Raising a lower bound for paired electrons, a few operators at a time: 10 electrons in 8 orbitals of cyclopentadienone with its O–C2 bond stretched to 1.40 Å

Cyclopentadienone (C₅H₄O, SMILES O=C1C=CC=C1, with its heavy atoms numbered from the left), with its O–C2 bond stretched from 1.20 to 1.40 Å. It lies in the yz plane. Bond lengths in Å: C5–C6 1.33. We keep 10 electrons in 8 localized RHF/6-31G orbitals, and freeze the other 32. Filled in the mean field: 1 = s(O), 2 = σ(O–C2), 3 = πx(C5–C6), 4 = py(O), 5 = πx(O–C2). Empty: 6 = πx*(O–C2), 7 = πx*(C5–C6), 8 = σ*(O–C2).

We keep only the states in which every orbital is empty or holds a pair (seniority zero), so that each orbital is a pseudospin. Let b_p remove the pair from orbital p, and n_p = b_p†b_p. Operators on different orbitals commute, b_p b_p = 0 and b_p b_p† = 1 − n_p. Then H = Σ ε_p n_p + Σ_(p<q) [V_pq n_p n_q + K_pq (b_p†b_q + b_q†b_p)], where ε is the energy of a pair, V the repulsion of two pairs and K the exchange integral. It is defined by these rounded values, in millihartree, and any others are zero.
ε1 = −10368, ε2 = −10241, ε3 = −4312, ε4 = −9646, ε5 = −8744, ε6 = −7142, ε7 = −3632, ε8 = −8021
V12 = 2153, V13 = 648, V14 = 2667, V15 = 2158, V16 = 1671, V17 = 662, V18 = 2106, V23 = 856, V24 = 2353, V25 = 2148, V26 = 2062, V27 = 851, V28 = 2459, V34 = 704, V35 = 799, V36 = 976, V37 = 1549, V38 = 895, V45 = 2198, V46 = 1749, V47 = 717, V48 = 2266, V56 = 1587, V57 = 792, V58 = 2101, V67 = 967, V68 = 2070, V78 = 887
K12 = 29, K14 = 126, K15 = 83, K16 = 47, K17 = 2, K18 = 53, K23 = 1, K24 = 50, K25 = 53, K26 = 25, K27 = 1, K28 = 190, K35 = 6, K36 = 15, K37 = 134, K38 = 1, K45 = 26, K46 = 12, K47 = 1, K48 = 28, K56 = 148, K57 = 12, K58 = 27, K67 = 9, K68 = 38, K78 = 1

E₀ is the lowest energy of this H for 5 pairs. Leaving out states can only raise the energy, so a lower bound for this H is not one for the whole active space. ⟨H⟩ is linear in the moments, the expectation values of normal-ordered products. As H is real, we can take the state to be real, so that a product and its adjoint have the same moment. Minimizing ⟨H⟩ over all values of the moments that meet a chosen set of necessary conditions is a semidefinite program, and gives a lower bound (the moment or sum-of-squares hierarchy, or bootstrap).

The conditions that we impose are:
- Products of occupations have the moments of some probability distribution over determinants with 5 pairs. Any other moment has the box bounds ±0.5.
- The square O†O has ⟨O†O⟩ ≥ 0 for every real combination O of the operators in a chosen basis, so that their moment matrix ⟨A†B⟩ is positive semidefinite. The basis can hold products of b, b† and n on up to two orbitals. The matrix has a block for each change in the number of pairs: b (with nb), b† (with nb†), b†b (with 1, n and nn), bb and b†b†. A moment enters the program when it first appears in H or in a condition, so a larger basis can bring new unknowns. So we test a candidate on the known part of its matrix, leaving out the operators whose products with it are new moments.

This H is small enough to diagonalize, so we do that first. To make a trial state, we take the main kets of the exact lowest state, and optimize and round their amplitudes. This trial state, which we don't normalize, gives an upper bound. Its kets list the orbitals that hold a pair.
ψ = 500|1 2 3 4 5⟩ − 93|1 2 3 4 6⟩ − 93|1 2 4 5 7⟩ − 45|1 3 4 5 8⟩ + 17|1 2 4 6 7⟩ − 10|2 3 4 5 8⟩ − 8|2 3 4 5 6⟩ − 8|1 2 3 5 8⟩ + 8|1 3 4 6 8⟩ + 8|1 4 5 7 8⟩ − 6|1 2 3 4 8⟩ − 5|1 2 4 5 6⟩ − 4|1 3 4 5 6⟩ − 3|1 2 3 4 7⟩ + 2|2 3 4 6 8⟩ + 2|2 4 5 7 8⟩ − 2|1 4 6 7 8⟩
Its energy is U ≈ −26699.186, and its correlation energy, counted from its first ket, is 72. The orbitals hold 2.00, 1.98, 1.93, 2.00, 1.93, 0.07, 0.07 and 0.02 electrons. By the gap we mean U minus the lower bound, and by a gain or loss a rise or fall of the lower bound. We also use E₀ to judge our progress and decide when to stop.

We start with an empty basis. The bound is then −27745.

At each step we look for single operators or small groups that would rule out the current minimizer, and shortlist them, mainly by cheap estimates that use ψ. We try each candidate by solving again, and keep the one that raises the bound most per operator. Those that we show or work through are picked afterwards: the winner, and a sample that favours large gains and violations. Choices are made before rounding, and ties or very near ties are broken arbitrarily. Gains, losses and computed bounds follow from the rounded gaps, so a very small gain or loss shows as zero. Moments, matrix entries, weights and other diagnostics are each rounded from unrounded values, so they can disagree in the last digits, or show as zero when small. Numbers are computed in floating point unless they are called proved. Proved bounds are rounded outwards, and the windows between them come from the printed numbers, as do percentages. By the minimizer we mean the optimal moments, taken near their analytic centre if they aren't unique.

In tables, O combines the new operators, and perhaps some already in the basis, so that its square has a negative average at the minimizer.

Steps 1 to 6, showing only what we keep:
step | gap | add | O | ⟨O†O⟩ | in ψ | gain
1 | 1046 | n2, b2†b8 | b2†b8 + 0.4 n2 | −0.24 | 0.10 | 173
2 | 873 | b1†, b4†, b5† | b1† + b4† + b5† | −3.0 | 0.04 | 235
3 | 638 | b6† | b1† + b4† + 0.7 b6† | −0.91 | 0.45 | 179
4 | 459 | b2† | b2† + b4† | −1.0 | 0.01 | 154
5 | 305 | b8† | b1† + b4† + 0.7 b8† | −0.91 | 0.44 | 115
6 | 189.5 | n3, b3†b7 | b3†b7 + 0.4 n3 | −0.24 | 0.044 | 109.0

The dual solution is a certificate: it writes ⟨H⟩ as the bound plus nonnegative terms, such as weighted squares. A term's slack is its value in ψ, so the slacks add up to the gap and show where the bound, or ψ, falls short. In a tight certificate, an operator's square can therefore have a large weight only if the operator nearly annihilates ψ. A certificate's split into squares isn't unique, so squares that we quote in different places can come from different splits.

Step 7. The gap is 80.5. We try 30 candidates, and show 8.
Terms with most slack, taking at most one from each block: 61(0.5 + ⟨b6†b8⟩) has 31; 30(0.5 + ⟨b3†b6⟩) has 15; 24(0.5 + ⟨b5†b7⟩) has 12.
(a) The minimizer has ⟨b6†b8⟩ = −0.5 (0.00 in ψ; coefficient 76 in ⟨H⟩, counting every term with this moment), ⟨n8⟩ = 0.01 and ⟨n6n8⟩ = 0. For O = n8b6† + 0.4 b8†,
⟨O†O⟩ = [⟨n8⟩ − ⟨n6n8⟩] + 0.16[1 − ⟨n8⟩] + 0.8⟨b6†b8⟩ = 0.01 + 0.16 − 0.40 = −0.23, against 0.17 in ψ.
Adding n8b6† would bring in 4 new moments, and constrain ⟨b6†b8⟩, whose box-bound term has slack 31. It gains 24.9.
(b) The minimizer has ⟨b2†b3⟩ = −0.5 (0.00 in ψ; coefficient 2 in ⟨H⟩), ⟨n2⟩ = 0.99 and ⟨n2n3⟩ = 0.97. For O = b2† + n2b3†,
⟨O†O⟩ = [1 − ⟨n2⟩] + [⟨n2⟩ − ⟨n2n3⟩] + 2⟨b2†b3⟩ = 0.01 + 0.02 − 1.00 = −0.97, against 0.04 in ψ.
Adding n2b3† would bring in 5 new moments, and constrain ⟨b2†b3⟩, whose box-bound term has slack 1. It gains 1.0. The new minimizer satisfies this square mainly by moving ⟨b2†b3⟩ from −0.5 to −0.01.
Gains from other candidates: b2†b3 → 1.0; n6 and b6†b8 → 29.6; b6 and b8 → 29.6; b3† → 17.9; b7† → 18.6; n6b8† and n8b6† → 29.6.
We keep n8b6†.

Step 8. The gap is 55.6. We try 31 candidates, and show 9.
Terms with most slack: 30(0.5 + ⟨b3†b6⟩) has 15; 24(0.5 + ⟨b5†b7⟩) has 12; 18(0.5 + ⟨b6†b7⟩) has 9.
(a) The minimizer has ⟨b6†b7⟩ = −0.5 (0.00 in ψ; coefficient 18 in ⟨H⟩), ⟨b3†b6⟩ = −0.5 (−0.01 in ψ; coefficient 30 in ⟨H⟩), ⟨n3⟩ = 0.97, ⟨n6⟩ = 0.03, ⟨n7⟩ = 0.03 and ⟨b3†b7⟩ = −0.18. For O = b6 + 0.9 b7 + 0.4 b3,
⟨O†O⟩ = ⟨n6⟩ + 0.81⟨n7⟩ + 0.16⟨n3⟩ + 1.8⟨b6†b7⟩ + 0.8⟨b3†b6⟩ + 0.72⟨b3†b7⟩ = 0.03 + 0.02 + 0.16 − 0.90 − 0.40 − 0.13 = −1.22, against 0.08 in ψ.
Adding b3, b6 and b7 would constrain ⟨b3†b6⟩ and ⟨b6†b7⟩, whose box-bound terms have slack 15 + 9 = 24. They gain 18.9.
(b) The minimizer has ⟨b1†b7⟩ = −0.5 (0.00 in ψ; coefficient 4 in ⟨H⟩), ⟨b4†b7⟩ = −0.5 (0.00 in ψ; coefficient 2 in ⟨H⟩), ⟨n1⟩ = 1.00, ⟨n4⟩ = 1.00 and ⟨b1†b4⟩ = 0.00. For O = b1† + b4† + 0.7 b7†,
⟨O†O⟩ = [1 − ⟨n1⟩] + [1 − ⟨n4⟩] + 0.49[1 − ⟨n7⟩] + 2⟨b1†b4⟩ + 1.4⟨b1†b7⟩ + 1.4⟨b4†b7⟩ = 0.00 + 0.00 + 0.48 + 0.00 − 0.70 − 0.70 = −0.92, against 0.48 in ψ.
Adding b7† would bring in the new moment ⟨n8b6†b7⟩, and constrain ⟨b5†b7⟩, ⟨b6†b7⟩, ⟨b1†b7⟩, ⟨b2†b7⟩ and 2 more, whose box-bound terms have slack 12 + 9 + 2 + 1 + 2 = 26. It gains 18.5.
(c) The minimizer has ⟨b2†b3⟩ = −0.5 (0.00 in ψ; coefficient 2 in ⟨H⟩) and ⟨n2⟩ = 0.99. For O = b2† + b3†,
⟨O†O⟩ = [1 − ⟨n2⟩] + [1 − ⟨n3⟩] + 2⟨b2†b3⟩ = 0.01 + 0.03 − 1.00 = −0.96, against 0.04 in ψ.
Adding b3† would bring in the new moments ⟨b1†b3⟩, ⟨b3†b4⟩ and ⟨n8b3†b6⟩, and constrain ⟨b3†b6⟩, ⟨b3†b5⟩, ⟨b2†b3⟩ and ⟨b3†b8⟩, whose box-bound terms have slack 15 + 6 + 1 + 1 = 23. It gains 17.7.
Gains from other candidates: b2†b3 → 0.9; b3†b6 → 10.1; n6 and b6†b7 → 8.4; b5, b6 and b7 → 17.1; n8b3† → 0.8; n6b8† → 4.7.
We keep b7†. The new certificate has b7† in the square of b5† + 0.19 b6† + 0.17 b1† + 0.015 b7† + …, with weight 783, and its cross terms with b7† supply all of the coefficient 24 of ⟨b5†b7⟩ in ⟨H⟩.

Step 9. The gap is 37.1. We try 29 candidates, and show 10.
Slack in each block or other part of the certificate, leaving out any that rounds to zero: box bounds 30.1, determinants 0.4, b†b 0.1, b† 6.5.
Terms with most slack: 30(0.5 + ⟨b3†b6⟩) has 15; 13(0.5 + ⟨b6†b7⟩) has 7; the square of n8b6† + 0.49 b2† + 0.25 b5† + 0.2 b1† + … with weight 276 has 6.
(a) The minimizer has ⟨b3†b8⟩ = −0.5 (0.00 in ψ; coefficient 2 in ⟨H⟩), ⟨n3⟩ = 0.97, ⟨n8⟩ = 0.01 and ⟨n3n8⟩ = 0. For O = b3†b8 + 0.4 n3,
⟨O†O⟩ = [⟨n8⟩ − ⟨n3n8⟩] + 0.16⟨n3⟩ + 0.8⟨b3†b8⟩ = 0.01 + 0.16 − 0.40 = −0.23, against 0.15 in ψ.
Adding b3†b8 would bring in the new moments ⟨n2b3†b8⟩, ⟨n8b2†b3⟩ and ⟨n3b7†b8⟩, and constrain ⟨b3†b8⟩ and ⟨b7†b8⟩, whose box-bound terms have slack 1.0 + 0.5 = 1.5. It gains 0.8.
(b) The minimizer has ⟨b2†b3⟩ = −0.5 (0.00 in ψ; coefficient 2 in ⟨H⟩), ⟨n2⟩ = 0.99 and ⟨n2n3⟩ = 0.97. For O = b2† + n2b3†,
⟨O†O⟩ = [1 − ⟨n2⟩] + [⟨n2⟩ − ⟨n2n3⟩] + 2⟨b2†b3⟩ = 0.01 + 0.02 − 1.00 = −0.97, against 0.04 in ψ.
Adding n2b3† would bring in 6 new moments, and constrain ⟨b2†b3⟩, whose box-bound term has slack 1.0. It gains 1.0. The new minimizer satisfies this square mainly by moving ⟨b2†b3⟩ from −0.5 to −0.01.
(c) For O = b2† + b3†,
⟨O†O⟩ = [1 − ⟨n2⟩] + [1 − ⟨n3⟩] + 2⟨b2†b3⟩ = 0.01 + 0.03 − 1.00 = −0.96, against 0.04 in ψ.
Adding b3† would bring in the new moments ⟨b1†b3⟩, ⟨b3†b4⟩ and ⟨n8b3†b6⟩, and constrain ⟨b3†b6⟩, ⟨b3†b5⟩, ⟨b2†b3⟩ and ⟨b3†b8⟩, whose box-bound terms have slack 14.7 + 6.0 + 1.0 + 1.0 = 22.7. It gains 25.5.
Gains from other candidates: b3†b2 → 1.0; b3†b6 → 10.1; n6 and b6†b7 → 6.3; b3, b6 and b7 → 16.5; n6b3† → 9.6; n7b8† → 0.4; n7b8† and n8b7† → 0.5.
We keep b3†. To see why b3† and b7† go together, note that b3†|1 2 4 5 7⟩ = b7†|1 2 3 4 5⟩. These kets have amplitudes −93 and 500 in ψ, so they cancel in b3† + 0.19 b7†. Its square averages to 0.00014 in ψ, against 0.033 for b3† alone. The new certificate has b3† in the square of b3† + 0.19 b7† + 0.021 b6† + …, with weight 718, and its cross terms with b3† supply all of the coefficient 30 of ⟨b3†b6⟩ in ⟨H⟩.

Step 10. The gap is 11.58. We try 24 candidates, and show 6.
The off-diagonal moments that lower the minimizer's energy most, relative to ψ, are ⟨b6†b7⟩ = −0.5 (0.00 in ψ; coefficient 18 in ⟨H⟩), ⟨b6†b8⟩ = −0.10 (0.00 in ψ; coefficient 76 in ⟨H⟩), ⟨b2†b8⟩ = −0.102 (−0.089 in ψ; coefficient 380 in ⟨H⟩) and ⟨b7†b8⟩ = −0.5 (0.00 in ψ; coefficient 2 in ⟨H⟩).
The minimizer has ⟨b7†b8⟩ = −0.5 (0.00 in ψ; coefficient 2 in ⟨H⟩), ⟨n7⟩ = 0.03, ⟨n8⟩ = 0.01 and ⟨n7n8⟩ = 0.01. For O = n7b8† + n8b7†,
⟨O†O⟩ = [⟨n7⟩ − ⟨n7n8⟩] + [⟨n8⟩ − ⟨n7n8⟩] + 2⟨b7†b8⟩ = 0.02 + 0.00 − 1.00 = −0.98, against 0.04 in ψ.
Adding n7b8† and n8b7† would bring in 11 new moments. They gain 0.39, and separately they gain 0.29 and 0.32.
Other candidates:
add | O | ⟨O†O⟩ | in ψ | gain
b8†b6, b8†b7 | b8†b6 + b8†b7 | −1.1 | 0.07 | 4.19
n7b6† | n7b6† + 0.4 b7† | −0.23 | 0.19 | 2.92
n6b8† | n8b6† + 0.9 n6b8† | −0.15 | 0.041 | 4.81
n8b7† | n8b7† + 0.4 b8† | −0.24 | 0.17 | 0.32
b2b8, b6b8 | b2b8 − b6b8 | −0.021 | 0.0014 | 3.76
We keep n6b8†.

Step 11. The gap is 6.77. We try 29 candidates, and show 8.
Terms with most slack: 8.2(0.5 + ⟨b6†b7⟩) has 4.1; the square of n8b6† + 0.8 b5† + 0.61 b1† + 0.56 b4† + … with weight 56 has 1.3.
The minimizer has ⟨b7†b8⟩ = −0.5 (0.00 in ψ; coefficient 2 in ⟨H⟩), ⟨n7⟩ = 0.03, ⟨n8⟩ = 0.01 and ⟨n7n8⟩ = 0.01. For O = n7b8† + n8b7†,
⟨O†O⟩ = [⟨n7⟩ − ⟨n7n8⟩] + [⟨n8⟩ − ⟨n7n8⟩] + 2⟨b7†b8⟩ = 0.02 + 0.00 − 1.00 = −0.98, against 0.04 in ψ.
Adding n7b8† and n8b7† would bring in 11 new moments, and constrain ⟨b7†b8⟩, whose box-bound term has slack 0.4. They gain 0.39, and separately they gain 0.29 and 0.33.
Other candidates:
add | O | ⟨O†O⟩ | in ψ | gain
1, b7†b6, n7 | b7†b6 + 0.8 n7 + 0.3 | −1.0 | 0.17 | 3.86
n6, b6†b7 | n6 + b6†b7 | −1.0 | 0.07 | 3.86
b7†b6, n7 | b7†b6 + n7 | −1.0 | 0.07 | 3.86
b6, b7 | b6 + b7 | −0.94 | 0.073 | 3.81
n6b7† | n6b7† + 0.4 b6† | −0.23 | 0.19 | 2.64
n6b7†, n7b6† | n6b7† + n7b6† | −1.0 | 0.07 | 3.87
n7b6† | n7b6† + 0.4 b7† | −0.24 | 0.19 | 2.92
We keep n7b6†.

Step 12. The gap is 3.85. We try 30 candidates, and show 10.
Slack by part: determinants 0.42, b†b 0.01, b† 3.42.
Terms with most slack: the square of b5† + 0.73 b1† + 0.51 b3† + 0.49 n7b6† + … with weight 66 has 1.9.
(a) The minimizer has ⟨b6†b7⟩ = −0.16 (0.00 in ψ; coefficient 18 in ⟨H⟩), ⟨n6⟩ = 0.04 and ⟨n7⟩ = 0.03. For O = b6 + b7,
⟨O†O⟩ = ⟨n6⟩ + ⟨n7⟩ + 2⟨b6†b7⟩ = 0.04 + 0.03 − 0.32 = −0.25, against 0.073 in ψ.
Adding b6 and b7 gains 0.89.
(b) The minimizer has ⟨n7b3†b6⟩ = 0.029 (0.000 in ψ; coefficient 0 in ⟨H⟩), ⟨n3⟩ = 0.9659, ⟨n6⟩ = 0.035, ⟨n7⟩ = 0.0341, ⟨n3n6⟩ = 0.034, ⟨n3n7⟩ = 0, ⟨n6n7⟩ = 0.0012 and ⟨n3n6n7⟩ = 0. For O = n7b6† − 0.7 b3† − 0.7 b6† + 0.7 n3b6†,
⟨O†O⟩ = [⟨n7⟩ − ⟨n6n7⟩] + 0.49[1 − ⟨n3⟩] + 0.49[1 − ⟨n6⟩] + 0.49[⟨n3⟩ − ⟨n3n6⟩] − 1.4⟨n7b3†b6⟩ − 1.4[⟨n7⟩ − ⟨n6n7⟩] + 1.4[⟨n3n7⟩ − ⟨n3n6n7⟩] − 0.98[⟨n3⟩ − ⟨n3n6⟩] = 0.979 (diagonal) − 1.000 (cross terms) = −0.021, against 0.020 in ψ.
Adding n3b6† would bring in 6 new moments. It gains 1.15.
(c) The minimizer has ⟨b7†b8⟩ = −0.47 (0.00 in ψ; coefficient 2 in ⟨H⟩), ⟨n8⟩ = 0.01 and ⟨n7n8⟩ = 0. For O = n7b8† + n8b7†,
⟨O†O⟩ = [⟨n7⟩ − ⟨n7n8⟩] + [⟨n8⟩ − ⟨n7n8⟩] + 2⟨b7†b8⟩ = 0.03 + 0.01 − 0.94 = −0.90, against 0.042 in ψ.
Adding n7b8† and n8b7† would bring in 10 new moments. They gain 0.19, and separately they gain 0.19 and 0.13.
Gains from other candidates: b2†b7 → 0.01; b3†b8 → 0.03; n6 and b6†b7 → 0.94; n6b3† → 0.45; n7b5† → 0.01; n6b7† → 0.95; n8b7† → 0.13.
We keep n3b6†. Note that n3b6†|1 2 3 4 5⟩ = b6†|1 2 3 4 5⟩. So this ket of ψ is annihilated by n3b6† − b6†. Its square averages to 0.032 in ψ, against 0.93 for n3b6† alone. The new certificate has n3b6† in the square of n7b6† − 0.99 b6† + 0.99 n3b6† − 0.03 b3† + …, with weight 841.

Step 13. The gap is 2.699. We try 30 candidates, and show 9.
Slack by part: box bounds 0.38, determinants 0.42, b†b 0.01, b† 1.89.
(a) The minimizer has ⟨b7†b8⟩ = −0.5 (0.00 in ψ; coefficient 2 in ⟨H⟩), ⟨n8⟩ = 0.01 and ⟨n7n8⟩ = 0.01. For O = n8b7† + 0.4 b8†,
⟨O†O⟩ = [⟨n8⟩ − ⟨n7n8⟩] + 0.16[1 − ⟨n8⟩] + 0.8⟨b7†b8⟩ = 0.00 + 0.16 − 0.40 = −0.24, against 0.17 in ψ.
Adding n8b7† would bring in 6 new moments. It gains 0.338.
(b) The minimizer has ⟨n7⟩ = 0.03. For O = n7b8† + n8b7†,
⟨O†O⟩ = [⟨n7⟩ − ⟨n7n8⟩] + [⟨n8⟩ − ⟨n7n8⟩] + 2⟨b7†b8⟩ = 0.02 + 0.00 − 1.00 = −0.98, against 0.04 in ψ.
Adding n7b8† and n8b7† would bring in 12 new moments. They gain 0.387, and separately they gain 0.280 and 0.338.
(c) For O = b7 + b8,
⟨O†O⟩ = ⟨n7⟩ + ⟨n8⟩ + 2⟨b7†b8⟩ = 0.03 + 0.01 − 1.00 = −0.96, against 0.04 in ψ.
Adding b7 and b8 gains 0.374.
Gains from other candidates: b6†b7 and b6†b8 → 0.275; n7 and b7†b8 → 0.385; b8†b7 and n8 → 0.376; n3b5† → 0.010; n7b5† → 0.010; n7b8† → 0.280.
We keep n8b7†.

Step 14. The gap is 2.361. We try 29 candidates, and show 10.
Terms with most slack: the square of n8b6† + 0.8 b5† + 0.62 b1† + 0.56 b4† + … with weight 58 has 1.3.
(a) The minimizer has ⟨n3n5⟩ = 0.964 (0.934 in ψ), ⟨n3⟩ = 0.966, ⟨n6⟩ = 0.04 and ⟨n3b5†b6⟩ = −0.18. For O = n3b5† + 0.2 b6†,
⟨O†O⟩ = [⟨n3⟩ − ⟨n3n5⟩] + 0.04[1 − ⟨n6⟩] + 0.4⟨n3b5†b6⟩ = 0.002 + 0.038 − 0.072 = −0.032, against 0.0017 in ψ.
Adding n3b5† would bring in 9 new moments. It gains 0.013. The new minimizer satisfies this square mainly by moving ⟨n3n5⟩ from 0.964 to 0.933.
(b) The minimizer has ⟨n6⟩ = 0.0364 (0.0338 in ψ) and ⟨n2n8⟩ = 0 (0.0008 in ψ). For A = b6†, B = n2b6†, C = n8b6† and D = b2†,
⟨A†A⟩ = 1 − ⟨n6⟩ = 0.96361
⟨A†B⟩ = ⟨n2⟩ − ⟨n2n6⟩ = 0.95523, ⟨B†B⟩ = ⟨n2⟩ − ⟨n2n6⟩ = 0.95523
⟨A†C⟩ = ⟨n8⟩ − ⟨n6n8⟩ = 0.00838, ⟨B†C⟩ = ⟨n2n8⟩ − ⟨n2n6n8⟩ = 0, ⟨C†C⟩ = ⟨n8⟩ − ⟨n6n8⟩ = 0.00838
⟨A†D⟩ = ⟨b2†b6⟩ = −0.00703, ⟨B†D⟩ = ⟨b2†b6⟩ = −0.00703, ⟨C†D⟩ = ⟨n8b2†b6⟩ = 0.00153, ⟨D†D⟩ = 1 − ⟨n2⟩ = 0.0085
So O = A − B − C + 0.2D has ⟨O†O⟩ = −0.00027, against 0.0011 in ψ.
Adding n2b6† would bring in 7 new moments. It gains 0.442.
(c) The minimizer has ⟨n8b2†b6⟩ = 0.0015 (−0.0002 in ψ; coefficient 0 in ⟨H⟩), ⟨n2n8⟩ = 0 and ⟨n6n8⟩ = 0. For O = n8b2 − n8b6,
⟨O†O⟩ = ⟨n2n8⟩ + ⟨n6n8⟩ − 2⟨n8b2†b6⟩ = 0.0000 + 0.0000 − 0.0030 = −0.0030, against 0.0014 in ψ.
Adding n8b2 and n8b6 gains 0.390.
Gains from other candidates: b6†b7 and b6†b8 → 0.042; n6b1† → 0.165; n6b2† → 0.033; n7b2† → 0.022; n7b8† → 0.049; b2b8 and b6b8 → 0.390; b1†b6† and b6†b8† → 0.165.
We keep n2b6†. Note that n2b6†|1 2 3 4 5⟩ = b6†|1 2 3 4 5⟩. So this ket of ψ is annihilated by n2b6† − b6†. Its square averages to 0.008 in ψ, against 1.0 for n2b6† alone. The new certificate has n2b6† in the square of n8b6† − b6† + 0.99 n2b6† − 0.88 b2† + …, with weight 317.

Step 15. The gap is 1.919. We try 30 candidates, and show 10.
Off the diagonal, the energy is lowered most by ⟨b6†b8⟩ = −0.016 (0.003 in ψ; coefficient 76 in ⟨H⟩), ⟨b5†b8⟩ = −0.021 (−0.011 in ψ; coefficient 54 in ⟨H⟩), ⟨b4†b8⟩ = −0.022 (−0.015 in ψ; coefficient 56 in ⟨H⟩) and ⟨b1†b8⟩ = −0.0225 (−0.0199 in ψ; coefficient 106 in ⟨H⟩).
add | O | ⟨O†O⟩ | in ψ | gain
1, b6†b8 | b6†b8 − 0.8 n2 + 0.8 | −0.012 | 0.015 | 0.121
b2†b6 | b2†b6 + 0.8 b2†b8 | −0.020 | 0.0065 | 0.558
b6†b7, b6†b8 | b6†b7 + b6†b8 | −0.17 | 0.041 | 0.042
b7†b8 | b2†b8 − 0.7 b7†b8 − 0.4 b3†b7 | −0.0069 | 0.0047 | 0.039
n7b2† | n7b2† − 0.6 n8b7† | −0.0065 | 0.0033 | 0.022
n2b8† | b8† − n2b8† + n8b6† | −0.023 | 0.010 | 0.461
n3b5† | n3b5† + 0.2 n3b6† | −0.031 | 0.0004 | 0.013
n6b7† | n7b6† + 0.8 n6b7† | −0.0065 | 0.058 | 0.019
n7b8† | n8b7† + 0.9 n7b8† | −0.12 | 0.035 | 0.048
b2†b6†, b2†b8†, b6†b8† | b2†b6† + b2†b8† + 0.1 b6†b8† | −0.033 | <0.0001 | 0.558
We keep b2†b6. The new certificate has b2†b6 in the square of b2†b8 + 0.09 n2 + 0.07 b2†b6, with weight 495, and its cross terms with b2†b6 supply 66 of the coefficient 76 of ⟨b6†b8⟩ in ⟨H⟩.

Step 16. The gap is 1.361. We try 30 candidates, and show 10.
(a) The minimizer has ⟨n3n5⟩ = 0.964 (0.934 in ψ), ⟨n3⟩ = 0.966, ⟨n6⟩ = 0.04 and ⟨n3b5†b6⟩ = −0.18. For O = n3b5† + 0.2 b6†,
⟨O†O⟩ = [⟨n3⟩ − ⟨n3n5⟩] + 0.04[1 − ⟨n6⟩] + 0.4⟨n3b5†b6⟩ = 0.002 + 0.038 − 0.072 = −0.032, against 0.0017 in ψ.
Adding n3b5† would bring in 10 new moments. It gains 0.014.
(b) The minimizer has ⟨n5n7⟩ = 0.001 (0.032 in ψ), ⟨n5⟩ = 0.966, ⟨n7⟩ = 0.034, ⟨b5†b6⟩ = −0.180 and ⟨n7b5†b6⟩ = 0.00. For O = b5† − 0.6 n7b5† + 0.2 b6†,
⟨O†O⟩ = [1 − ⟨n5⟩] + 0.36[⟨n7⟩ − ⟨n5n7⟩] + 0.04[1 − ⟨n6⟩] − 1.2[⟨n7⟩ − ⟨n5n7⟩] + 0.4⟨b5†b6⟩ − 0.24⟨n7b5†b6⟩ = 0.034 + 0.012 + 0.038 − 0.040 − 0.072 + 0.000 = −0.028, against 0.0009 in ψ.
Adding n7b5† would bring in 9 new moments. It gains 0.014.
Gains from other candidates: b7†b8 → 0.045; b7 and b8 → 0.038; n6b1† → 0.052; n8b1† → 0.029; n2b7† → 0.039; n7b3† → 0.104; n7b8† → 0.049; b1†b6† and b6†b8† → 0.052.
We keep n7b3†. The new certificate has n7b3† in the square of n7b3† − 0.64 b3† − 0.13 n3b6† + 0.12 b6† + …, with weight 2119.

Step 17. The gap is 1.257. We try 30 candidates, and show 12.
Terms with most slack: the square of b6† − 0.95 n2b6† − 0.94 n8b6† − 0.74 b5† + … with weight 295 has 0.62.
(a) The minimizer has ⟨n8b2†b7⟩ = 0.008 (0.000 in ψ; coefficient 0 in ⟨H⟩). For A = b2†b8, B = b7†b8 and C = b3†b7,
⟨A†A⟩ = ⟨n8⟩ − ⟨n2n8⟩ = 0.0079
⟨A†B⟩ = ⟨n8b2†b7⟩ = 0.0079, ⟨B†B⟩ = ⟨n8⟩ − ⟨n7n8⟩ = 0.008
⟨A†C⟩ = ⟨b2†b7†b3b8⟩ = 0.016, ⟨B†C⟩ = 0, ⟨C†C⟩ = ⟨n7⟩ − ⟨n3n7⟩ = 0.034
So O = A − 0.7B − 0.4C has ⟨O†O⟩ = −0.0066, against 0.0047 in ψ.
Adding b7†b8 would bring in the new moments ⟨n2b7†b8⟩, ⟨b2†b8†b6b7⟩ and ⟨n3b7†b8⟩. It gains 0.047.
(b) The minimizer has ⟨b7†b8⟩ = −0.089 (0.00 in ψ; coefficient 2 in ⟨H⟩), ⟨n7⟩ = 0.03, ⟨n8⟩ = 0.01 and ⟨n7n8⟩ = 0.000. For O = n8b7† + 0.9 n7b8†,
⟨O†O⟩ = [⟨n8⟩ − ⟨n7n8⟩] + 0.81[⟨n7⟩ − ⟨n7n8⟩] + 1.8⟨b7†b8⟩ = 0.010 + 0.024 − 0.160 = −0.126, against 0.035 in ψ.
Adding n7b8† would bring in 6 new moments. It gains 0.048.
(c) The minimizer has ⟨n6n7⟩ = 0.03, ⟨n6n8⟩ = 0.00 and ⟨n6b7†b8⟩ = 0.00. For O = b6†b7 + b6†b8,
⟨O†O⟩ = [⟨n7⟩ − ⟨n6n7⟩] + [⟨n8⟩ − ⟨n6n8⟩] + 2[⟨b7†b8⟩ − ⟨n6b7†b8⟩] = 0.000 + 0.010 − 0.178 = −0.168, against 0.041 in ψ.
Adding b6†b7 and b6†b8 would bring in the new moments ⟨b2†b7†b6b8⟩ and ⟨b3†b8†b6b7⟩. They gain 0.042, though neither helps alone.
Gains from other candidates: b7†b3, n7 and b7†b8 → 0.069; b8†b7 → 0.019; b8†b7 and n8 → 0.039; b7 and b8 → 0.037; n6b1† → 0.054; n6b2† → 0.009; n3b5† → 0.010; n6b7† → 0.023; b1†b6† and b6†b8† → 0.054.
We keep n6b1†.

At step 17 we also tried adding many operators at once and pruning them, but got no better small group. With 21 operators added, the bound is −26700.389 and the gap is 1.203. We stop here to keep the program small.

Gains from completing one block: b†b → 1.085; b → 1.084; b† → 0.532; bb → 0.202; b†b† → 0.223.
Putting every allowed operator into the basis would leave a gap of 0.118.

To see which of the first 16 choices still matter, we take each out of the final basis in turn:
operators | gain when added | loss if removed now
n2, b2†b8 | 173 | 5.22
b1†, b4†, b5† | 235 | 627
b6† | 179 | 181.0
b2† | 154 | 137.5
b8† | 115 | 109.0
n3, b3†b7 | 109.0 | 0.000
n8b6† | 24.9 | 11.75
b7† | 18.5 | 25.21
b3† | 25.5 | 22.94
n6b8† | 4.81 | 2.49
n7b6† | 2.92 | 4.22
n3b6† | 1.15 | 1.371
n8b7† | 0.338 | 0.345
n2b6† | 0.442 | 0.884
b2†b6 | 0.558 | 0.508
n7b3† | 0.104 | 0.106

For a proof in whole numbers, we take the conditions that we chose, and leave out operators or split blocks wherever that loses little. We then search for whole numbers near their sum-of-squares certificate for 10⟨H⟩, by lattice reduction and simulated annealing. Each Gram matrix Z below is given by its lower triangle. It is positive semidefinite, since in Gaussian elimination every pivot is positive, and so Σ Z_AB ⟨A†B⟩ ≥ 0.

b2†b8: 5817
b2†b6: 323 235
n2: 533 35 49
Pivots: 5817, 217, 0.03

n6b1†: 40409
b1†: −21195 21720
n7b3†: 0 0 18801
b2†: 0 290 0 15076
b3†: 0 0 −11805 10 11989
b4†: 0 1260 0 500 0 8823
b6†: 1295 −825 510 178 −286 120 8679
b5†: 0 830 0 530 60 260 1480 7818
n7b6†: −854 854 −169 0 314 0 −5675 0 5755
n3b6†: −926 926 −655 0 436 0 −5670 0 5723 5716
n2b6†: −69 69 0 37 0 0 −2747 0 −23 −19 2765
n8b6†: 0 0 0 0 0 0 −2752 0 78 80 2671 2591
b7†: 0 20 1293 10 47 10 22 120 68 0 0 0 252
b8†: −456 530 0 1367 10 280 48 270 9 10 5 0 6 146
n6b8†: 1005 −549 0 0 0 0 −301 0 −9 −10 318 310 0 −12 63
n8b7†: 0 0 0 0 0 0 0 0 0 0 0 0 0 4 0 55
Pivots: 40409, 10603, 18801, 15068, 4577, 8659, 8617, 7478, 1904, 4.7, 0.05, 8.2, 0.03, 0.37, 0.62, 6.7

Subtract the averages of all these from 10⟨H⟩. For example, these coefficients of 10⟨H⟩ split as follows:
⟨b1†b6⟩: 940 = 940 (b†)
⟨b1†b8⟩: 1060 = 1060 (b†)
⟨b2†b8⟩: 3800 = 1066 (b†b) + 2734 (b†)
⟨b3†b7⟩: 2680 = 2680 (b†)
⟨b4†b8⟩: 560 = 560 (b†)
⟨b5†b6⟩: 2960 = 2960 (b†)
The part of the remainder that has only occupations is −74503 − 81960⟨n1⟩ − 84654⟨n2⟩ − 25507⟨n3⟩ − 87637⟨n4⟩ − 79622⟨n5⟩ − 61034⟨n6⟩ − 25664⟨n7⟩ − 83023⟨n8⟩ + 21530⟨n1n2⟩ + 6480⟨n1n3⟩ + 26670⟨n1n4⟩ + 21580⟨n1n5⟩ + 14729⟨n1n6⟩ + 6620⟨n1n7⟩ + 21060⟨n1n8⟩ + 8598⟨n2n3⟩ + 23530⟨n2n4⟩ + 21480⟨n2n5⟩ + 18126⟨n2n6⟩ + 8556⟨n2n7⟩ + 25065⟨n2n8⟩ + 7040⟨n3n4⟩ + 7990⟨n3n5⟩ + 4136⟨n3n6⟩ − 765⟨n3n7⟩ + 8790⟨n3n8⟩ + 21980⟨n4n5⟩ + 17490⟨n4n6⟩ + 7170⟨n4n7⟩ + 22660⟨n4n8⟩ + 15870⟨n5n6⟩ + 7920⟨n5n7⟩ + 21010⟨n5n8⟩ + 4075⟨n6n7⟩ + 17826⟨n6n8⟩ + 8769⟨n7n8⟩ − 38⟨n2n3n6⟩ − 46⟨n2n6n7⟩ + 5342⟨n2n6n8⟩ + 11446⟨n3n6n7⟩ + 160⟨n3n6n8⟩ + 156⟨n6n7n8⟩.
Its lowest values on determinants are −267005 on n1n2n3n4n5, −267004 on n1n2n3n4n6, −267004 on n1n2n4n5n7, −267002 on n1n2n4n6n7, −266997 on n1n2n5n6n7 and −266992 on n1n3n4n5n8.
Every other moment cancels.
So E₀ ≥ −267005/10. The computed bound was −26700.389, so this shorter proof gives up 0.111.

With the trial state, we have proved −26700.500 ≤ E₀ ≤ −26699.186, a window of 1.314, or 1.8% of ψ's correlation energy. Our earlier diagonalization gave E₀ ≈ −26699.304, so the lower bound is off by 1.196 and the upper by 0.118.